Freezing one spin at a time: a lower bound for the dianion of 6-vinylfulvene in the Hubbard model

The neutral parent is C₈H₈, with the SMILES C=CC=C1C=CC=C1. Its eight carbons, numbered in that order, have one π orbital each, and the eight bonds are 1–2–…–8 and 4–8. The Hamiltonian is H = −t Σ hᵢⱼ + U Σ nᵢ↑nᵢ↓, where hᵢⱼ = Σσ (c†ᵢσ cⱼσ + h.c.) hops along a bond. Here t = 1 and U = 3, so energies are in units of t.

We bound E₀, the lowest energy of this finite lattice model with 10 π electrons, from below using only 8×8 matrices.

Bounds are rounded outwards (lower ones down, upper ones up), unless marked “about”. Gaps and percentages come from the printed numbers.

The Hückel levels are −2.165, −1.474, −0.769, −0.618, 0.163, 1.264, 1.618 and 1.982, so 10 free electrons close a shell below a gap of 1.101. Minimizing the one-body part and the interaction separately gives about −3.73. From above, the best determinant found, which breaks spin symmetry with |n↑ − n↓| up to 0.51, gives −0.329 and a Lanczos vector of spin 0 over 3136 determinants gives E₀ ≤ −1.206, a correlation energy of 0.877.

Every multiplet has a state with five electrons of each spin. Write H = H↑ + H↓, where H↑ has the up spins' one-body terms and half of the interaction. The down electrons don't move in H↑ (a Falicov–Kimball model), so its minimum is found by freezing them on five atoms, raising those by 1.5, and filling the lowest five levels. H↓ has the same minimum. There are 56 patterns, in 34 symmetry classes, and all were bounded in interval arithmetic in <0.01 s. These are the lowest eight and the highest two. A bond is cut if just one of its ends holds a frozen electron.

frozen on | equivalent patterns | bonds cut | moving electrons there | energy ≥
{2, 4, 5, 6, 7} | 2 | 5 | 2.48 | −0.8356
{2, 3, 4, 6, 7} | 1 | 5 | 2.46 | −0.8214
{2, 4, 5, 6, 8} | 2 | 5 | 2.48 | −0.8163
{1, 2, 4, 6, 7} | 1 | 6 | 2.50 | −0.7824
{2, 3, 4, 5, 7} | 2 | 5 | 2.49 | −0.7795
{2, 3, 4, 5, 6} | 2 | 3 | 2.46 | −0.7792
{2, 5, 6, 7, 8} | 1 | 4 | 2.51 | −0.7613
{1, 2, 4, 5, 6} | 2 | 4 | 2.49 | −0.7381
{1, 3, 5, 6, 7} | 2 | 5 | 2.68 | −0.4085
{1, 3, 5, 6, 8} | 2 | 7 | 2.70 | −0.4017

With {2, 4, 5, 6, 7} frozen, the filled levels are −1.326, −0.781, −0.152, 0.359 and 1.065, and the next is 2.279. Before rounding, the filled levels add up to the table's first energy, so E₀ ≥ 2×(−0.8356) = −1.6712. That closes 82% of the distance from −3.73 to the upper bound and leaves 53% of the correlation energy.

Nothing yet makes the frozen and the moving electrons share one density, as the two spins do at Sᶻ = 0 in any multiplet. Adding Σ wᵢ(nᵢ↑ − nᵢ↓) to H↑ and subtracting it from H↓ leaves H unchanged, and keeps the halves mirror images. A moving electron now pays wᵢ and a frozen one −wᵢ. The table gives mean densities per spin and atom for the pattern above, each rounded on its own, and tuned values of w, with w₁ = 0.

equivalent atoms | frozen | moving | trial state | w
1 | 0 | 0.87 | 0.66 | 0
2 | 1 | 0.29 | 0.60 | −0.21
3 | 0 | 0.83 | 0.68 | −0.05
4 | 1 | 0.50 | 0.60 | −0.21
5, 8 | 1/2 | 0.71 | 0.62 | −0.14
6, 7 | 1 | 0.55 | 0.61 | −0.18

lowest patterns now | bonds cut | filled levels' sum ≥ | Σw over the pattern | energy ≥
{3, 5, 6, 7, 8} | 4 | −1.3524 | −0.69 | −0.6624
{1, 2, 3, 4, 6} | 4 | −1.3077 | −0.65 | −0.6577
{2, 3, 5, 6, 8} | 6 | −1.3766 | −0.72 | −0.6566
{1, 2, 5, 6, 8} | 5 | −1.3252 | −0.67 | −0.6552
{3, 4, 5, 6, 8} | 3 | −1.3742 | −0.72 | −0.6542
{1, 3, 4, 5, 6} | 4 | −1.2338 | −0.58 | −0.6538

So E₀ ≥ 2×(−0.6624) = −1.3248, and the gap shrinks by 74%, to 14% of the correlation energy. For other U and electron numbers N the same steps give:

U | N | a lowest pattern at w = 0 | bonds cut | E₀ ≥ | with tuned w | E₀ ≤ (determinant)
−4 | 10 | {1, 3, 5, 6, 8} | 7 | −25.008 | −24.714 | −23.389
0.5 | 10 | {2, 4, 5, 6, 7} | 5 | −8.284 | −8.192 | −8.149
2 | 10 | {2, 4, 5, 6, 7} | 5 | −4.210 | −3.915 | −3.432
4 | 10 | {2, 4, 5, 6, 7} | 5 | 0.757 | 1.102 | 2.580
8 | 10 | {2, 3, 4, 5, 6} | 3 | 9.604 | 9.944 | 12.134
16 | 10 | {2, 3, 4, 5, 6} | 3 | 26.055 | 26.364 | 28.362
3 | 8 | {1, 3, 5, 7} | 7 | −5.973 | −5.836 | −4.393
3 | 12 | {3, 4, 5, 6, 7, 8} | 1 | 4.947 | 5.496 | 6.197